A moment hierarchy for Fe₂₀ as a cube with a site inserted in each edge

All 20 sites are Fe³⁺ (s = 5/2). H = Σ J Sᵢ·Sⱼ over 24 bonds (model values, cm⁻¹):
J = 20 on 1–9, 1–10, 1–11, 2–9, 2–12, 2–13, 3–12, 3–14, 3–15, 4–10, 4–14, 4–16, 5–16, 5–17, 5–18, 6–11, 6–17, 6–19, 7–13, 7–19, 7–20, 8–15, 8–18, 8–20
It has 3.7×10¹⁵ states and 48 site symmetries. Enclose its ground-state energy E₀.

Bounds are rounded outwards (lower ones down, upper ones up). Gaps and percentages come from the printed bounds.

Luttinger–Tisza. As a matrix, J + diag(μ) ⪰ 0 for μ = 60 on {1…8} and 40 on {9…20}. Then H + ½Σ μSᵢ² is a sum of squares, and E₀ ≥ −½Σ μ s(s+1) = −½(8×60×8.75 + 12×40×8.75) ≥ −4200.0. With s² instead, unentangled states have ⟨H⟩ ≥ −3000.0.

Or split H into solvable pieces and their symmetry images, and add up the minima. S(A) sums the spins on the sites A:
  20 S₁·S(9,10,11) ≥ −20×(5/2)×(15/2 + 1) = −425 [8 images]
So E₀ ≥ −8×425 = −3400. Luttinger–Tisza's optimum would make 20 S₁·S(9,10,11) ≈ −525, below its minimum.

Matrix-product states of spin 10 keeping 10, 30, 100 and 300 multiplets (60 s) certify E₀ ≤ −3286.4, −3316.2, −3320.9 and −3321.45. From below, minimize ⟨H⟩ over moments that obey ⟨O†O⟩ ≥ 0 for O in a growing span of operators, and two commutator conditions that any ground state meets. Quadratics are Sᵢ·Sⱼ, Sᵢ×Sⱼ and the symmetric traceless tensors SᵢᵃSⱼᵇ (also with i = j). Gaps are relative to the best trial energy, −3321.45:
  the identity and the 20 spins, which is Luttinger–Tisza with the best μ (10 moments, <0.1 s): E₀ ≥ −4200.0, gap 26%
  + quadratics on the 24 bonds (60 moments, 0.1 s): E₀ ≥ −3372.8, gap 1.5%
  + quadratics on 60 pairs within distance 2 (175 moments, 0.2 s): E₀ ≥ −3337.6, gap 0.49%
  + quadratics on all 190 pairs (474 moments, 2 s): E₀ ≥ −3327.7, gap 0.19%
  + ⟨[H, Sᵢ·Sⱼ×Sₖ]⟩ = 0 (474 moments, 1 s): E₀ ≥ −3327.5, gap 0.18%
  + ⟨[O†, [H, O]]⟩ ≥ 0 (474 moments, 4 s): E₀ ≥ −3326.6, gap 0.16%
  + Sᵢ(Sⱼ·Sₖ) and Sᵢ·Sⱼ×Sₖ on connected sites (809 moments, 5 s): E₀ ≥ −3322.19, gap 0.022%
So −166.110 ≤ E₀/20 ≤ −166.072. Entanglement gains at least −3000 + 3321.45 = 321.45 cm⁻¹, and the enclosure's width, 0.74, is 0.23% of that.

The quadratics gain 872.3 in reaching −3327.7. That bound falls to −3391.6 (7% of the gain lost) without Sᵢ·Sⱼ, falls to −3904.5 (66% of the gain lost) without Sᵢ×Sⱼ and barely changes without the tensors.

Uncertified mean ⟨Sᵢ·Sⱼ⟩ in the last relaxation (trial state in brackets), for 184 of the 190 pairs:
  distance 1: −6.92 (−6.92) on 24 pairs like 1–9
  distance 2: 5.61 (5.60) on 12 pairs like 1–2, 5.92 (5.92) on 24 pairs like 9–10
  distance 3: −5.51 (−5.51) on 48 pairs like 1–12
  distance 4: 5.23 (5.23) on 12 pairs like 1–3, 5.61 (5.60) on 12 pairs like 9–14, 5.54 (5.54) on 24 pairs like 9–15
  distance 5: −5.30 (−5.31) on 24 pairs like 1–15
  distance 6: 5.10 (5.10) on 4 pairs like 1–8
The pieces' gap of 2.4% arises as the trial state's unrounded correlations give 20 S₁·S(9,10,11) ≈ −415.2 against −425.

With ⟨H⟩ at most the trial energy, quadratics and commutators certify that in any ground state ⟨Sᵢ·Sⱼ⟩, averaged over the 12 pairs like 1–2, is in [5.49, 5.66], out of [−8.75, 6.25]. Likewise 107.5 ≤ S(S+1) ≤ 112.7, so the total spin is 10. As no loop is frustrated, Lieb–Mattis agrees.